Temple and Schur bounds for Ni₄ as a butterfly

All 4 sites are Ni²⁺ (s = 1). H = Σ J Sᵢ·Sⱼ over 5 bonds (model values, cm⁻¹):
J = 10 on 1–3, 1–4, 2–4
J = 9 on 2–3
J = −8 on 1–2
Bound E(S), the lowest energy of total spin S, and find the ground state's spin.

Bounds are rounded outwards (lower ones down, upper ones up), and the squared elements w and the terms of Schur's sum are rounded up. Errors and differences come from the printed numbers.

With S(…) summing spins, H is H₀ = −8 S₁·S₂ + 10 S(1,2)·S(3,4) plus V = −S₂·S₃. If S(1,2) and S(3,4) have spins a and b, H₀ has Kambe's levels ε = −9 a(a+1) − 5 b(b+1) + 5 S(S+1) + 16. Also −S₂·S₃ ≥ −1×1 = −1.

By Weyl, a sector's nth level is at least its nth ε − 1; ρ is this bound for n = 2. Its first Kambe state has ⟨H⟩ = η ≥ E, where each bond of V adds J × projection factors × the dot product of the groups it joins. V's squared elements w to other states follow from 6j symbols, and only nonzero ones are listed. Temple gives E ≥ η − Σw/(ρ − η) if η < ρ. The Schur complement gives E ≥ L if L < ρ and Σ w/(ε − 1 − L) ≤ η − L.

S = 0, 3 multiplets: (a, b) = (2, 2) at ε = −68, (1, 1) at −12, (0, 0) at 16.
  η = −68 − 1×(1/2)×(1/2)×(−6) = −66.5, and ρ = −13.
  To (1, 1) at −12: w < 0.4167
  Temple: E ≥ −66.5 − 0.4167/53.5 ≥ −66.50779.
  Schur: L = −66.50779 works, as 0.4167/53.50779 ≤ 0.007788 ≤ 0.00779.

S = 1, 6 multiplets: (a, b) = (2, 2) at ε = −58, (2, 1) at −38, (1, 2) at −22, (1, 1) at −2, …
  η = −58 − 1×(1/2)×(1/2)×(−5) = −56.75, and ρ = −39.
  To (2, 1) at −38: w = 3/16 = 0.1875
  To (1, 2) at −22: w = 3/16 = 0.1875
  To (1, 1) at −2: w = 5/16 = 0.3125
  Temple: E ≥ −56.75 − 0.6875/17.75 ≥ −56.78874.
  Schur: L = −56.77192 works, as 0.1875/17.77192 + 0.1875/33.77192 + 0.3125/53.77192 ≤ 0.010551 + 0.005552 + 0.005812 = 0.021915 ≤ 0.02192.

Diagonalization certifies −66.5075770 ≤ E(0) ≤ −66.5075769. Errors from that upper end, relative to η − E ≈ −66.5 + 66.5075769 = 0.0075769, with Schur and Ritz keeping the lowest Kambe states exactly:
  Weyl: ≥ −69 (32895%)
  Temple: ≥ −66.50779 (2.8%)
  1 state: ≥ −66.50779 (2.8%), ≤ −66.5 (100%)
  2 states: ≥ −66.5075770 (<0.01%), ≤ −66.5075747 (0.029%)

For other spins Weyl gives E(2) ≥ −39 from (2, 2), E(3) ≥ −9 from (2, 2), E(4) ≥ 31 from (2, 2). So S = 0 is lowest, by between −56.77192 + 66.5075769 = 9.7356569 and −56.75 + 66.507577 = 9.757577 cm⁻¹.